Temple's bound with a proved gap for a 12-site piece of the triangular lattice in the Hubbard model

The sites, with one orbital each, lie on a triangular grid:

 1   2   3   4   5
   6   7       8
     9  10  11
      12

The 19 nearest-neighbour bonds are 1–2–3–4–5, 6–7, 9–10–11, 1–6, 2–6, 2–7, 3–7, 4–8, 5–8, 6–9, 7–9, 7–10, 8–11, 9–12 and 10–12. The Hamiltonian is H = −t Σ hᵢⱼ + Σ εᵢnᵢ + U Σ nᵢ↑nᵢ↓, where hᵢⱼ = Σσ (c†ᵢσ cⱼσ + h.c.) hops along a bond. Here t = 1 and U = 2, so energies are in units of t. The site energy εᵢ is 2 on site 1, and 0 elsewhere.

With five electrons and total spin 1/2, this finite lattice model has 8,580 multiplets, with energies E₀ ≤ E₁ ≤ …. We bound E₀ from both sides, using only products of the Hamiltonian with vectors.

Bounds are rounded outwards: lower ones (including Temple's ρ) down, and upper ones (the mean energies) up. Differences and percentages come from the printed numbers.

Temple's inequality says that a state with mean energy m and variance σ² gives E₀ ≥ m − σ²/(ρ − m), provided that m < ρ ≤ E₁. It follows from ⟨(H − E₀)(H − ρ)⟩ ≥ 0. A Ritz value for E₁ is an upper bound, so it can't serve as ρ. But the repulsion is positive, so no level Eⱼ falls as U grows, and at U = 0 all are known. The one-electron levels are −3.5720, −2.2615, −1.9050, −0.5128, −0.4303, 0.4186, 0.8080, 1.2136, 1.5648, 1.7908, 2.1629 and 2.7230. Listing their occupations from the lowest up, the free doublets begin:

level | occupations | energy
E₀ | 221 | −13.5720
E₁ | 212 | −13.2155
E₂ | 2201 | −12.1798
E₃ | 22001 | −12.0973
E₄ | 122 | −11.9050
E₅–E₆ | 2111 | −11.8233

The free E₁ gives ρ = −13.216, but at U = 2 the best trial state has m = −12.658721014, which is above it. So start from E₂ ≥ −12.180 and raise U in steps, with the start and the steps planned from the numerical low spectrum up to the final U. Eⱼ ≥ x means that at most j levels lie below x, so finding i of them in a window under x leaves at most j − i below the window, there and at all larger U. Residuals verify each value to 10⁻⁴ (0.04 s in all, without the planning).

U | known | eigenvalues found below that | conclusion
2 | E₂ ≥ −12.180 | −12.3447 | E₁ ≥ −12.345

So ρ = −12.345 is valid at U = 2. The trial states are Lanczos vectors grown from the free ground doublet, which has Σ⟨nᵢ↑nᵢ↓⟩ = 0.0010 + 0.0433 + 0.0249 + 0.1000 + 0.0584 + 0.0388 + 0.0692 + 0.1063 + 0.0530 + 0.0432 + 0.0110 + 0.0116 = 0.5607, and so m ≈ −13.5720 + 2×0.5607. The tridiagonal matrix begins with −12.45, −4.19, −2.54, −0.48, −1.93 on its diagonal and 1.26, 2.47, 5.19, 5.33 beside it. Lehmann's bound is Temple's for the vector of the same Krylov space that makes it highest. Widths are shares of the 0.208 that m gains in all.

Lanczos steps | m ≥ E₀ | σ² | ρ − m | Temple | width | Lehmann | width
0 | −12.4508 | 1.58 | 0.1058 | −27.4 | 7187% | −27.4 | 7187%
1 | −12.637 | 0.132 | 0.292 | −13.09 | 218% | −13.06 | 203%
2 | −12.651 | 0.0399 | 0.306 | −12.79 | 67% | −12.750 | 48%
3 | −12.6559 | 0.0130 | 0.3109 | −12.698 | 20% | −12.685 | 14%
4 | −12.6576 | 0.00442 | 0.3126 | −12.672 | 6.9% | −12.6669 | 4.5%
6 | −12.6584 | 0.00111 | 0.3134 | −12.6620 | 1.7% | −12.6603 | 0.91%
8 | −12.65862 | 0.000156 | 0.31362 | −12.65912 | 0.24% | −12.65892 | 0.14%
10 | −12.658652 | 0.000089 | 0.313652 | −12.65894 | 0.14% | −12.658743 | 0.044%
12 | −12.658685 | 0.000120 | 0.313685 | −12.65907 | 0.19% | −12.658725 | 0.019%
15 | −12.6587165 | 0.000024 | 0.3137165 | −12.658794 | 0.037% | −12.658722 | 0.0026%
20 | −12.658721014 | 0.00000031 | 0.313721014 | −12.658723 | 0.00095% | −12.658722 | 0.00047%

Taking E₀ ≈ −12.658721014, after one step the upper bound is off by 0.022 and Temple's by 0.43. The inequality allows the admixed states to sit at ρ, 0.314 above E₀, while their typical excitation energy σ²/(m − E₀) is 0.132/0.022 ≈ 6.0. Temple's last bound is −12.658723, and Lehmann's best gives −12.658722 ≤ E₀ ≤ −12.658721014. This doublet is nondegenerate, with the next at least 0.313721014 higher.